Two-sided Dirac bounds for a muon bound to a uniformly charged Ca nucleus

In the continuum in three dimensions (ħ = c = 1, unit mass), the radial Dirac equations are G′ + κG/r = (1 + E − V)F and F′ − κF/r = (1 − E + V)G, with V = −0.146(3 − r²/5.29)/4.6 for r < 2.3 and −0.146/r beyond. This models a fixed nucleus with Z = 20, with rounded parameters and no other forces, and mc² is taken as 105.7 MeV. Bound the lowest level above −1 for κ = −1 (1s1/2), κ = −2 (2p3/2) and κ = 1 (2p1/2). Errors are relative to the binding energy 1 − E.

Bounds are rounded outwards (lower ones down, upper ones up). Errors come from the printed numbers.

Eliminating F shows that Q = ∫[(G′ + κG/r)²/(1 + E − V) + (1 − E + V)G²] dr vanishes on an eigenfunction. Its denominator is positive for E > −1, as V ≤ 0. Completing the square with any guess y(r) for −F/G gives Q ≥ ∫(1 + y²)(L − E)G² dr, where L = V + (1 − y² + y′ − 2κy/r)/(1 + y²). So E ≥ inf L. Since Q falls as E rises, any G with Q < 0 at a trial energy under 1 puts a level below it (Talman's minimax). Averages are taken in G². From a simple start, and with coefficients from convex optimization, each step adds the term that does best and can be rounded and proved in interval arithmetic, with near ties going to the shorter formula. A few of the others, picked by rank, are compared with it, using unrounded and uncertified optima. The tables give L at a few radii, the lower bound's error, and the time to round and prove it. Errors are measured from the middle of a validated node count's interval.

Take κ = −1 (1s1/2). As V ≥ −0.146/r, E ≥ √(1 − 0.146²) ≥ 0.98928 (6.2%).
1. With y = 0.0734, L = V + (0.99461244 + 0.1468/r)/1.00538756 ≥ 0.98928, tightest at r = ∞.
2. Adding r/√(1 + r²) removes 33% of the error. That gain would be 35% as large with e^(−r) and under 1% with r/(20 + r). The constant drops out. With y = 0.072r/√(1 + r²), y′ + 2y/r = 0.072(3 + 2r²)/(1 + r²)^(3/2) and L ≥ 0.98949, tightest at r ≈ 7.0.
A node count gives 0.989907528 < E < 0.989907529.
step | L(2) | L(4.9) | L(9.7) | L(17) | L(30) | error | time
1 | 0.99107 | 0.98929 | 0.98928 | 0.98928 | 0.98928 | 6.2% | 20 ms
2 | 0.99107 | 0.98952 | 0.98951 | 0.98956 | 0.98961 | 4.1% | 60 ms
G = r e^(−0.14r) has ⟨V⟩ ≈ −0.01978636 and ⟨0.14²/(1.989967 − V)⟩ ≈ 0.00975295, whose sum is below −0.010033, so E ≤ 0.989967 (0.59%). G = r e^(−0.142√(r² + 4)) has ⟨V⟩ ≈ −0.0193255112 and ⟨(0.142r/√(4 + r²))²/(1.9899084 − V)⟩ ≈ 0.0092339027, whose sum is below −0.0100916, so E ≤ 0.9899084 (0.0086%). The Schrödinger equation gives about 0.9899421, rest mass included, which these bounds exclude even without the node count.

Take κ = −2 (2p3/2). As V ≥ −0.146/r, E ≥ √(1 − (0.146/2)²) ≥ 0.99733194 (0.0076%).
1. With y = 0.0365488, y′ + 4y/r = 0.1461952/r and L ≥ 0.99733193, tightest at r = ∞.
A node count gives 0.9973321415 < E < 0.9973321416.
step | L(9) | L(19) | L(32) | L(50) | L(80) | error | time
1 | 0.99733195 | 0.99733194 | 0.99733194 | 0.99733194 | 0.99733194 | 0.0079% | 10 ms
G = r² e^(−0.073r) has ⟨V⟩ ≈ −0.00532880071 and ⟨0.073²/(1.99733217 − V)⟩ ≈ 0.00266096586, whose sum is below −0.00266783, so E ≤ 0.99733217 (0.0011%).

Take κ = 1 (2p1/2).
1. With y = −1.433/r + 0.035, y′ − 2y/r = 4.299/r² − 0.07/r and L ≥ 0.99724, tightest at r ≈ 24.
2. Adding 1/(1 + r) removes 97% of the error. That gain would be 99% as large with r/(25 + r²). With y = −1.302/r + 0.036658 − 0.198/(1 + r), y′ − 2y/r = 3.906/r² − 0.073316/r + 0.198(2 + 3r)/(r(1 + r)²) and L ≥ 0.9973159, tightest at r ≈ 23 and ∞.
3. Adding r/(5 + r) removes 70% of the error. That gain would be 101% as large with r/√(25 + r²) (which couldn't be rounded and proved). With y = −1.27/r + 0.041 − 0.2503/(1 + r) − 0.004366r/(5 + r), y′ − 2y/r = 3.81/r² − 0.082/r + 0.2503(2 + 3r)/(r(1 + r)²) + 0.004366(5 + 2r)/(5 + r)² and L ≥ 0.99731752, tightest at r ≈ 30.
A node count gives 0.9973182016 < E < 0.9973182017.
step | L(9) | L(19) | L(32) | L(49) | L(80) | error | time
1 | 0.997992 | 0.997264 | 0.997257 | 0.997316 | 0.997388 | 2.9% | 0.1 s
2 | 0.9973421 | 0.9973162 | 0.9973163 | 0.9973167 | 0.9973168 | 0.086% | 0.2 s
3 | 0.99731830 | 0.99731758 | 0.99731753 | 0.99731767 | 0.99731804 | 0.025% | 0.5 s
G = r² e^(−0.074r) has ⟨V⟩ ≈ −0.0054017872 and ⟨(3/r − 0.074)²/(1.99731835 − V)⟩ ≈ 0.0027201273, whose sum is below −0.00268165, so E ≤ 0.99731835 (0.0055%). G = r^1.98 e^(−0.073r) has ⟨V⟩ ≈ −0.00538260171 and ⟨(2.98/r − 0.073)²/(1.99731822 − V)⟩ ≈ 0.00270081263, whose sum is below −0.00268178, so E ≤ 0.99731822 (0.00068%).

Without the node counts, the best bounds above put E(−2) − E(−1) between 0.784 and 0.829 MeV, and E(1) − E(−2) between −0.001549 and −0.001450 MeV, which fixes the sign of this spin–orbit splitting.